A bulk donor with uniaxial chiral spin–orbit coupling, in a Zeeman field

In effective atomic units, H = ½p² + 1.5(σ_xp_x + σ_yp_y) + ½σ_zp_z − 0.2σ_z − 1/r, with Pauli matrices σ. Enclose E, the lowest level with J_z = L_z + σ_z/2 = 3/2, in the 3D continuum.

Bounds, including intermediate ones, are rounded outwards (lower ones down, upper ones up). Gaps and percentages come from the printed numbers.

Without the attraction, H₀ has the lowest band ½p² − √((1.5p_x)² + (1.5p_y)² + (½p_z − 0.2)²). At its minimum the spin makes an angle with the field whose cosine is 0.1, and the energy is E₀ = −1.5²/2 − 0.2²/4 = −1.135.

Absorbing the coupling into a matrix gauge field costs at most (0.25 + 2.25 + 2.25)/2, so the diamagnetic inequality gives E ≥ −0.5 − 2.375 − 0.2 = −3.075. Giving 0.125p² to the attraction puts its lowest level in this sector, n = 2, at −0.125/0.25. Then the band of H₀ − 0.125p² starts at −1.5²/1.5 − 0.75·0.2²/4 = −1.5075. Together, E ≥ −2.0075. From above, the trial function r e^(−λr) with nℓ, m, spin = 2p, 1, ↑ has ⟨H⟩ = 0.5λ² − 0.5λ − 0.2, and λ = 0.5 gives E ≤ −0.325.

To prove E ≥ ε, show that H − ε has no negative eigenvalue. For a share t of the kinetic energy, write H − ε = [t(p² + λ²)/2 − 1/r] + W. The bracket is diagonal in the Sturmians, which are Coulomb functions with the common exponent λ and ⟨1/r⟩ = 1, here times i^ℓ. Its entries are tλn − 1, with n = radial nodes + ℓ + 1, so only the first few are negative. If W ≥ 0, then W ≥ WP(PWP)⁻¹PW for any projector P (Aronszajn), and with P on a few Sturmians that leaves a finite matrix. For one function φ, with w = ⟨s, Wφ⟩ on each Sturmian s, the determinant changes sign, so that one negative eigenvalue is lifted, if ⟨φ, Wφ⟩ + Σw²/(tλn − 1) < 0. Sturmians left out of a table have w = 0.

Take t = 0.21, λ = 2 and ε = −1.86. Then the band of H₀ − 0.105p² starts at −1.5²/1.58 − 0.79·0.2²/4 ≥ −1.43196. That is at least ε + tλ²/2 = −1.44, so W ≥ 0. For the single Sturmian φ with nℓ, m, spin = 2p, 1, ↑,
  Wφ = [3.16/r − 0.14 + 1.5(σ_xp_x + σ_yp_y) + ½σ_zp_z − 0.2σ_z]φ.
The table has each operator's element between s and φ at λ = 1. By scaling, w is their sum with the weights −0.14/2 = −0.07, 1.5, 0.5 and −0.2/2 = −0.1, plus 3.16 for s = φ.
s (nℓ, m, spin) | overlap | σ_xp_x + σ_yp_y | σ_zp_z | σ_z | w | tλn − 1 | w²/(tλn − 1)
2p, 1, ↑ | 2 | 0 | 0 | 2 | 2.820 | −0.16 | −49.70
3p, 1, ↑ | −1 | 0 | 0 | −1 | 0.1700 | 0.26 | 0.1112
3d, 2, ↓ | 0 | −2 | 0 | 0 | −3.000 | 0.26 | 34.62
3d, 1, ↑ | 0 | 0 | 1 | 0 | 0.5000 | 0.26 | 0.9615
The last column and ⟨φ, Wφ⟩ = 2.820 add up to −11 < 0. That lifts the bracket's only negative entry, so E ≥ −1.86.

A mixture φ = Σ c·s does better, at t = 0.19, λ = 1.8 and ε = −1.78. Then the band of H₀ − 0.095p² starts at −1.5²/1.62 − 0.81·0.2²/4 ≥ −1.39699. That covers ε + tλ²/2 = −1.4722. With ⟨X⟩ for ⟨s, Xφ⟩ at λ = 1.8,
  w = ⟨s, Wφ⟩ = 1.458·n·c + 0.16⟨1⟩ + 1.5⟨σ_xp_x + σ_yp_y⟩ + 0.5⟨σ_zp_z⟩ − 0.2⟨σ_z⟩.
s (nℓ, m, spin) | c | ⟨1⟩ | ⟨σ_xp_x + σ_yp_y⟩ | ⟨σ_zp_z⟩ | ⟨σ_z⟩ | w | tλn − 1 | w²/(tλn − 1)
2p, 1, ↑ | 10 | 11.11 | −12.00 | −1.000 | 11.11 | 10.22 | −0.316 | −330.5
3p, 1, ↑ | 0 | −5.556 | 0 | 0 | −5.556 | 0.2222 | 0.026 | 1.899
3d, 2, ↓ | 6 | 10.00 | −20.00 | 0 | −10.00 | −0.1560 | 0.026 | 0.94
3d, 1, ↑ | −1 | −1.667 | 0 | 10.00 | −1.667 | 0.6927 | 0.026 | 18.46
4p, 1, ↑ | 0 | 0 | 3.795 | 0.3162 | 0 | 5.851 | 0.368 | 93.03
4d, 2, ↓ | 0 | −4.082 | 0 | 0 | 4.082 | −1.470 | 0.368 | 5.872
4d, 1, ↑ | 0 | 0.6804 | 0 | 0 | 0.6804 | −0.02722 | 0.368 | 0.0020
4f, 1, ↑ | 0 | 0 | 4.6476 | −1.5492 | 0 | 6.197 | 0.368 | 104.4
Here Σ cw = 100.6 and the last column sums to −105.9. Their total is negative, so E ≥ −1.78.

Now P takes all Sturmians with n ≤ N. The upper bound is Rayleigh–Ritz's in the same shells, with its own λ, and both are checked in interval arithmetic.
N | functions | λ | t | lower | upper | gap/binding | seconds, given λ
2 | 1 | 1.9 | 0.22 | −1.85 | −0.3 | 3.3 | 0.009
3 | 4 | 1.8 | 0.193 | −1.73 | −1.40 | 0.71 | 0.01
4 | 9 | 1.8 | 0.176 | −1.664 | −1.499 | 0.36 | 0.01
6 | 25 | 1.8 | 0.16 | −1.612 | −1.584 | 0.060 | 0.01
8 | 49 | 1.8 | 0.158 | −1.6008 | −1.5969 | 0.0084 | 0.02
11 | 100 | 1.8 | 0.157 | −1.599152 | −1.599001 | 3.3e-4 | 0.03
15 | 196 | 1.8 | 0.157 | −1.59908596 | −1.5990839 | 4.4e-6 | 0.07
21 | 400 | 1.8 | 0.15 | −1.5990851304 | −1.5990851276 | 6.0e-9 | 0.2
The binding energy obeys 0.4640851276 ≤ E₀ − E ≤ 0.4640851304, and relative gaps use its lower end. The earlier lower bounds fall short of the best upper one by 318% (diamagnetic inequality), 88% (shared kinetic energy), 56% (one-function projection) and 39% (mixture).

Perturbation theory from −1/8 adds −0.2 at first order, and −4.625 (ℓ = 2) at second order. Its total, −4.95, is below the best lower bound by 722% of the binding energy.

Keeping only the lowest angular momenta, at N = 11 and the same λ, with t searched afresh:
max ℓ | its weight in ψ at N = 21 (uncertified) | lower | upper
1 | 0.4616 | −1.85 | −0.3
2 | 0.3882 | −1.71 | −1.49
3 | 0.0859 | −1.650 | −1.541
4 | 0.0445 | −1.617 | −1.585
5 | 0.0121 | −1.6069 | −1.5921

The best Ritz function's moments (uncertified), with the first trial's in brackets, are ⟨1/r⟩ ≈ 0.655 (0.250), ⟨r⟩ ≈ 1.85 (5.00), ⟨σ_xp_x + σ_yp_y⟩ ≈ −1.64 (0), ⟨σ_zp_z⟩ ≈ −0.0451 (0) and ⟨σ_z⟩ ≈ 0.137 (1.00).

Other levels, bounded the same way:
sector | level | lower | upper | level − E ≥ | ≤
J_z = 1/2 | 1 | −2.02948 | −2.02947 | −0.43040 | −0.43038
J_z = −1/2 | 1 | −1.96604 | −1.96602 | −0.36696 | −0.36693
J_z = −3/2 | 1 | −1.58167 | −1.58166 | 0.01741 | 0.01743

The sector's lowest level of H + gσ_z is concave in g, and its slope is the mean ⟨σ_z⟩. So the chords between lower bounds at ±g and E ≤ −1.5990851276 enclose that mean.
g | lower at g | lower at −g | mean ≥ | ≤
0.06 | −1.5917011643 | −1.6081417200 | 0.123 | 0.151
0.006 | −1.5982713625 | −1.5999156256 | 0.1356 | 0.1385
0.0006 | −1.5990030008 | −1.5991674273 | 0.13687 | 0.13717